Is there a gap in a qubit chain with the moves 001 ↔ 100 and 011 ↔ 110?

Each site of an infinite chain has the states |0⟩, |1⟩, and H = Σhᵢ, where hᵢ acts on 3 consecutive sites as P₁ + P₂ + P₃, with orthogonal projectors on
P₁: 2|001⟩ − 3|100⟩
P₂: |011⟩ − 2|110⟩
P₃: |010⟩
Bound Δ, the infimum of the positive spectrum over all finite defects and domain walls between zero-energy states.

All bounds are rounded outwards (lower ones down, upper ones up). The percentage width comes from the printed bounds, as does the percentage after “at least”, which is rounded down.

The moves conserve the count N(1). Up to period 3, the repeating patterns on which no term acts are 0 and 1.

Upper bounds. H maps a finite defect in such patterns only to other shapes and positions of it, and any positive level among these is at least Δ (z is the Bloch phase per step, tried at ±1). A search of hundreds of defects for low levels gave these examples:
- …000 1 000… only hops, in steps of 2. On it 13H = 26 − 6z − 6z⁻¹. At z = 1 this is 14/13.
- …111 0 111… only hops, in steps of 2. On it 5H = 5 − 2z − 2z⁻¹. At z = 1 this is 1/5.

On 4 sites, h₁+h₂ splits the strings on which it acts into connected classes:
0001 0100: [[4,−6], [−6,22]]/13, characteristic polynomial 13x² − 26x + 4, eigenvalues (13 − 3√13)/13, (13 + 3√13)/13
0010 1000: [[17,−6], [−6,9]]/13, characteristic polynomial 13x² − 26x + 9, eigenvalues (13 − 2√13)/13, (13 + 2√13)/13
0011 0110 1001 1100: [[33,−26,−30,0], [−26,65,0,−26], [−30,0,65,−30], [0,−26,−30,97]]/65, characteristic polynomial (x − 1)²(4225x² − 8450x + 49), eigenvalues (65 − 12√29)/65, 1 (×2), (65 + 12√29)/65
0101 (and 1 more with this spectrum): 1
0111 1101 (and 1 more with this spectrum): [[1,−2], [−2,4]]/5, eigenvalues 0, 1

On 5 sites, h₁+h₂+h₃ has these classes:
00001 00100 10000: [[4,−6,0], [−6,26,−6], [0,−6,9]]/13, characteristic polynomial 169x³ − 507x² + 302x − 36, eigenvalues 0.160, 0.593, 2.25
00010 01000: [[17,−6], [−6,22]]/13, eigenvalues 1, 2
00011 00110 01001 01100 10010 11000: [[33,−26,−30,0,0,0], [−26,85,0,−26,−30,0], [−30,0,130,−30,0,0], [0,−26,−30,110,0,−26], [0,−30,0,0,130,−30], [0,0,0,−26,−30,97]]/65, eigenvalues 0.160, 0.853, 1.43, 1.60, …
00101 10001 10100: [[17,−6,0], [−6,13,−6], [0,−6,22]]/13, eigenvalues 7/13, 19/13, 2
00111 01101 10011 10110 11001 11100: [[33,−26,−30,0,0,0], [−26,65,0,0,−26,0], [−30,0,78,−26,−30,0], [0,0,−26,65,0,−26], [0,−26,−30,0,117,−30], [0,0,0,−26,−30,97]]/65, characteristic polynomial (5x − 3)(x − 1)(5x − 7)(4225x³ − 16900x² + 16049x − 98), eigenvalues 0.00615, 3/5, 1, 7/5, …
01010: 2
01011 01110 11010: [[6,−2,0], [−2,5,−2], [0,−2,9]]/5, eigenvalues 3/5, 7/5, 2
01111 11011 11110: [[1,−2,0], [−2,5,−2], [0,−2,4]]/5, eigenvalues 0, 3/5, 7/5
10101: 1
10111 11101: [[1,−2], [−2,4]]/5, eigenvalues 0, 1

Lower bounds. Let εₘ be the least nonzero level of m consecutive terms with open ends. Terms more than 2 apart commute, so their products are ≥ 0, and ‖h‖ ≤ 1. Squaring the block and adding its translates, as Knabe did, then gives Δ ≥ (mεₘ − 2²)/(m − 2), which no length below makes positive. More flexibly, a semidefinite program makes Σᵢⱼhᵢhⱼ/(m − |i − j|) − γΣhᵢ/m + Y⊗1 − 1⊗Y ≥ 0 on the block, where Y acts on the excited states of m − 1 terms, within each class of strings that they connect. Over all translates Y cancels and only distant products are missing, so H² ≥ γH and Δ ≥ γ.
m | largest matrix | εₘ ≥ | in the class of | unknowns in Y | γ | seconds
3 | 6 | 0.00614 | 00111 | 20 | fails (≈ −0.14) | 0.03
4 | 9 | 0.00635 | 001111 | 69 | 0.138 | 0.09
5 | 18 | 0.00633 | 0011111 | 224 | 0.175 | 0.2
6 | 36 | 0.00630 | 00111111 | 755 | 0.1985 | 0.4
7 | 60 | 0.00628 | 001111111 | 2568 | 0.199999 | 3
8 | 100 | 0.00626 | 0011111111 | – | not run | 0.06
9 | 200 | 0.00626 | 00111111111 | – | not run | 0.1

What mattered at m = 6. Each version of that inequality is limited by a worst block state (uncertified), whose products at distance 0, 1, … add up to about the best γ, in units of its energy. With Y = 0 it has 31, 54, 10, 4, 1, <1% of its energy on successive terms, whereas Y forces equal shares.
version | % of its energy in the leading parts of h | products by distance | γ
Y = 0 | P₁: 65, P₂: 35 | 1.000, −1.323, 0.150, 0.023, ≈0, 0.001 | none
no products beyond distance 2 | P₁: 53, P₃: 40, P₂: 7 | 1.0000, −0.5311, −0.4527 | 0.0161
full | P₁: 61, P₃: 34, P₂: 5 | 1.000, −0.537, −0.374, 0.086, 0.018, 0.006 | 0.1985

So 0.199999 ≤ Δ ≤ 1/5, a width of under 0.001% of the upper bound. The level ε₉ ≤ 0.00627, with 31, 52, 10, 5, 1, 1, <1, ≈0, ≈0% of its energy on successive terms, lies at least 96% below Δ: the ends put it inside the bulk gap.